Which solvable potential comes closest to the hyperbolic screened Coulomb potential?

In the continuum in three dimensions, H = −½∇² + V(r) in atomic units, with V(r) = −0.05/sinh(0.05r). With n radial nodes, bound the levels (n = 0, ℓ = 0), (n = 1, ℓ = 0), (n = 0, ℓ = 2) and (n = 1, ℓ = 1) by pointwise comparison with solvable potentials. Errors, in brackets, are relative to the binding energy.

Bounds are rounded outwards (lower ones down, upper ones up). Errors and the gap come from the printed numbers.

Let U be V plus the centrifugal term. If U − W ≥ c everywhere, min–max puts each level above c plus W's level, and U − W ≤ c puts it below. Each c is proved in interval arithmetic, for rounded parameters. Only some of the forms tried are listed. On each side the last is the best, leaving aside any that barely improves on a simpler one or whose fitted range far exceeds the state's radius. Errors are measured from the middle of the node count's interval.

For n = 0, ℓ = 0, U = −0.05/sinh(0.05r), and a validated node count gives −0.4993762 < E < −0.4993761.
- The Coulomb form, W = ½[s(s − 1)/r² − b/r], has the level ½[−b²/(2n + 2s)²]. With s = 1 and b = 2: W = −1/r and U − W ≥ 0, tightest at r = 0 and ∞. Adding ½[−(2/2)²] ≈ −0.500000 gives E ≥ −0.50000 (0.12%).
- From below, the search found no gain, after rounding, from moving s away from 1 in the Coulomb form.
- Coulomb, with s = 1 and b = 2: W = −1/r and U − W ≤ 0.0118, tightest at r ≈ 53. Adding ½[−(2/2)²] ≈ −0.5000 gives E ≤ −0.488 (2.3%).
- Kratzer, with s = 1.01 and b = 2.03: W = 0.00505/r² − 1.015/r and U − W ≤ 0.01205, tightest at r ≈ 0.68 and 52. Adding ½[−(2.03/2.02)²] ≈ −0.50496 gives E ≤ −0.4929 (1.3%).
- The trigonometric Rosen–Morse form, W = ½[s(s − 1)α²/sin²(αr) − bα cot(αr)], has the level ½[−b²/(2n + 2s)² + α²(n + s)²] inside a wall at π/α. With α = 0.035, s = 1 and b = 2: W = −0.035 cot(0.035r) and U − W ≤ 0.0000236, tightest at r ≈ 4.2. Adding ½[0.035² − (2/2)²] ≈ −0.4993875 gives E ≤ −0.499363 (0.0026%).
The gap is 0.13%. This is how far the two best curves lie from U:
r | 0.28 | 0.66 | 1.3 | 2.4 | 3.8
probability inside r | 2% | 15% | 48% | 86% | 98%
Coulomb, below | 0.00012 | 0.00027 | 0.00054 | 0.00100 | 0.00158
trigonometric Rosen–Morse, above | 0.00002 | 0.00002 | 0.00001 | 0.00001 | 4×10⁻⁷

For n = 1, ℓ = 0, U = −0.05/sinh(0.05r), and a validated node count gives −0.1225494 < E < −0.1225493.
- Coulomb, with s = 1 and b = 2: W = −1/r and U − W ≥ 0, tightest at r = 0 and ∞. Adding ½[−(2/4)²] ≈ −0.12500 gives E ≥ −0.1250 (2.0%).
- Coulomb, with s = 1 and b = 2: W = −1/r and U − W ≤ 0.01177, tightest at r ≈ 53. Adding ½[−(2/4)²] ≈ −0.12500 gives E ≤ −0.1132 (7.6%).
- Kratzer, with s = 1.02 and b = 2.04: W = 0.0102/r² − 1.02/r and U − W ≤ 0.01215, tightest at r ≈ 52. Adding ½[−(2.04/4.04)²] ≈ −0.12749 gives E ≤ −0.1153 (5.9%).
- Trigonometric Rosen–Morse, with α = 0.035, s = 1 and b = 2: W = −0.035 cot(0.035r) and U − W ≤ 0.0000236, tightest at r ≈ 4.2. Adding ½[0.07² − (2/4)²] ≈ −0.1225500 gives E ≤ −0.122526 (0.019%).

For n = 0, ℓ = 2, U = −0.05/sinh(0.05r) + 3/r², and a validated node count gives −0.0514431 < E < −0.0514430.
- Kratzer, with s = 2.87 and b = 1.87: W = 2.68345/r² − 0.935/r and U − W ≥ 0, tightest at r ≈ 7.3 and ∞. Adding ½[−(1.87/5.74)²] ≈ −0.05307 gives E ≥ −0.0531 (3.2%).
- The Eckart form, W = ½[s(s − 1)α²/sinh²(αr) − bα coth(αr)], has the level ½[−b²/(2n + 2s)² − α²(n + s)²] if b > 2α(n + s)². With α = 0.0071, s = 3 and b = 2.06: W = 0.00015123/sinh²(0.0071r) − 0.007313 coth(0.0071r) and U − W ≥ 0.007195, tightest at r ≈ 8.6. Adding ½[−(2.06/6)² − 0.0213²] ≈ −0.059166 gives E ≥ −0.05198 (1.0%).
- Coulomb, with s = 3 and b = 2: W = 3/r² − 1/r and U − W ≤ 0.01177, tightest at r ≈ 53. Adding ½[−(2/6)²] ≈ −0.05556 gives E ≤ −0.0437 (15%).
- Kratzer, with s = 3.17 and b = 2.29: W = 3.43945/r² − 1.145/r and U − W ≤ 0.014622, tightest at r ≈ 7.0 and 43. Adding ½[−(2.29/6.34)²] ≈ −0.065232 gives E ≤ −0.05061 (1.6%).
- Trigonometric Rosen–Morse, with α = 0.031, s = 3.01 and b = 2.02: W = 0.00290707305/sin²(0.031r) − 0.03131 cot(0.031r) and U − W ≤ 0.0005541, tightest at r ≈ 9.4. Adding ½[0.09331² − (2.02/6.02)²] ≈ −0.0519429 gives E ≤ −0.051388 (0.11%).

For n = 1, ℓ = 1, U = −0.05/sinh(0.05r) + 1/r², and a validated node count gives −0.050741 < E < −0.050740.
- Coulomb, with s = 2 and b = 2: W = 1/r² − 1/r and U − W ≥ 0, tightest at r = 0 and ∞. Adding ½[−(2/6)²] ≈ −0.05556 gives E ≥ −0.0556 (9.6%).
- Kratzer, with s = 1.95 and b = 1.95: W = 0.92625/r² − 0.975/r and U − W ≥ −0.00006, tightest at r ≈ 4.5 and ∞. Adding ½[−(1.95/5.9)²] ≈ −0.05462 gives E ≥ −0.0547 (7.8%).
- Eckart, with α = 0.007, s = 2 and b = 2.06: W = 0.000049/sinh²(0.007r) − 0.00721 coth(0.007r) and U − W ≥ 0.00715, tightest at r ≈ 8.6 and ∞. Adding ½[−(2.06/6)² − 0.021²] ≈ −0.05916 gives E ≥ −0.0521 (2.7%).
- Coulomb, with s = 2 and b = 2: W = 1/r² − 1/r and U − W ≤ 0.01177, tightest at r ≈ 53. Adding ½[−(2/6)²] ≈ −0.05556 gives E ≤ −0.0437 (14%).
- Kratzer, with s = 2.11 and b = 2.18: W = 1.17105/r² − 1.09/r and U − W ≤ 0.01349, tightest at r ≈ 4.1 and 47. Adding ½[−(2.18/6.22)²] ≈ −0.06142 gives E ≤ −0.0479 (5.6%).
- Trigonometric Rosen–Morse, with α = 0.032, s = 2 and b = 2: W = 0.001024/sin²(0.032r) − 0.032 cot(0.032r) and U − W ≤ 0.000319, tightest at r ≈ 13. Adding ½[0.096² − (2/6)²] ≈ −0.050948 gives E ≤ −0.05062 (0.24%).

By these comparisons, the step from (n = 1, ℓ = 0) up to (n = 0, ℓ = 2) is between 0.0705 and 0.0737, which proves their order.